Bound states of a tree with ten attractive vertices and one lead

The wires are AB, BC, BD, CE, DG, EF, EH, FI, HJ, JK, KL of length 1. A half-infinite lead starts at G. A continuous ψ has the energy ∫ψ′² + Σαψ(vertex)², with α = −2 at B, C, D, E, F, G, H, I, J and K; α = 0 at A and L. Count the levels λ = −κ² below the continuum, and bound them.

Bounds on λ and κ are rounded outwards (lower ones down, upper ones up), and for the supersolution κ coth κℓ is rounded down and κ/sinh κℓ up. Percentages and factors come from the printed bounds, and are rounded up.

For given vertex values, named after the vertices, the least energy is approached with ψ linear on the wires and nearly constant on the leads:

A² + B² + E² − G² − I² + L² − 2AB − 2BC − 2BD − 2CE − 2DG − 2EF − 2EH − 2FI − 2HJ − 2JK − 2KL
= (A − B)² − (G + D)² + (D − B)² − (B + C)² + (C − E)² − (I + F)² + (F − E)² − (E + H)² + (H − J)² − (J + K)² + (K − L)².

With five negative squares, there are exactly five negative levels. Only eleven squares appear, so there is also a bounded solution at exactly zero energy.

Cutting every wire at its midpoint lowers all levels, and forcing ψ = 0 at a vertex's neighbours raises the lowest. Either way, each attractive vertex is left at the centre of a star, whose κ solves one equation.

vertex | cut star | pinned star
B, E | κ[3 tanh(κ/2)] = 2, κ ≤ 1.223 | unbound: Σ1/ℓ = 3 ≥ 2
C, D, F, H, J, K | κ[2 tanh(κ/2)] = 2, κ ≤ 1.544 | unbound: Σ1/ℓ = 2 ≥ 2
G | κ[1 + tanh(κ/2)] = 2, κ ≤ 1.279 | κ[1 + coth(κ)] = 2, κ ≥ 0.796
I | κ[tanh(κ/2)] = 2, κ ≤ 2.4 | κ[coth(κ)] = 2, κ ≥ 1.91

So −5.76 ≤ λ₁ ≤ −3.64.

For given vertex values, the least energy plus κ²∫ψ² is a quadratic form. Its matrix Q has the diagonal α + κ×(leads) + Σκ coth κℓ and the off-diagonals −κ/sinh κℓ. At κ = 2.07, (κ coth κℓ, κ/sinh κℓ) is (2.136, 0.531) for ℓ = 1. Rounded down and applied to (1, 1, 1, 1, 1, 5, 1, 1, 20, 1, 1, 1), Q gives

A: 2.136×1 − 0.531×1 = 1.605
B: 4.408×1 − 0.531×(1 + 1 + 1) = 2.815
C: 2.272×1 − 0.531×(1 + 1) = 1.21
D: 2.272×1 − 0.531×(1 + 1) = 1.21
E: 4.408×1 − 0.531×(1 + 5 + 1) = 0.691
F: 2.272×5 − 0.531×(1 + 20) = 0.209
G: 2.206×1 − 0.531×1 = 1.675
H: 2.272×1 − 0.531×(1 + 1) = 1.21
I: 0.136×20 − 0.531×5 = 0.065
J: 2.272×1 − 0.531×(1 + 1) = 1.21
K: 2.272×1 − 0.531×(1 + 1) = 1.21
L: 2.136×1 − 0.531×1 = 1.605

Such a positive vector with no negative row (a supersolution) makes Q positive semidefinite, so λ₁ ≥ −4.2849. In general Q has one negative pivot for each level below −κ². Take the pivots from A to L.

At κ = 2.062 they are 2.13, 4.26, 2.19, 2.19, 4.26, 2.19, 2.06, 2.19, 5.7×10⁻⁵, 1.86, 2.11, 1.99, and at 2.061 the negative one is I's −0.0011, so −4.2519 ≤ λ₁ ≤ −4.2477.
At κ = 1.421 they are 1.60, 2.46, 0.978, 0.930, 2.22, 0.955, 0.438, 0.889, −1.00, 0.620, 0.337, 0.020, and at 1.42 the negative ones are I's −1.0 and L's −0.016, so −2.0193 ≤ λ₂ ≤ −2.0164.
At κ = 1.326 they are 1.53, 2.21, 0.794, 0.709, 1.77, 0.730, −0.014, 2.51, −0.702, 0.967, 0.461, 0.282, and at 1.325 the negative ones are G's −0.021, I's −0.77 and L's −0.050, so −1.7583 ≤ λ₃ ≤ −1.7556.
At κ = 1.119 they are 1.39, 1.68, 0.373, −0.055, 14.3, 0.726, 0.050, −11.7, −0.557, 2.36, 0.489, 0.017, and at 1.118 the negative ones are D's −0.062, H's −15, I's −0.57 and L's −0.018, so −1.2522 ≤ λ₄ ≤ −1.2499.
At κ = 0.825 they are 1.22, 0.994, −0.372, 1.38, 1.07, −0.314, 1.52, 0.066, −12.8, −3.50, 0.663, 0.0097, and at 0.824 the negative ones are C's −0.37, F's −0.32, I's −14, J's −3.6 and L's −0.00068, so −0.6807 ≤ λ₅ ≤ −0.6789.

Against those upper bounds, κ² of the deepest cut stars overstates the binding energies by at most 36%, 19%, 36%, 91% and a factor of 3.6, and the supersolution, with κ set just above the numerical ground state's, overstates the first by at most 0.88%.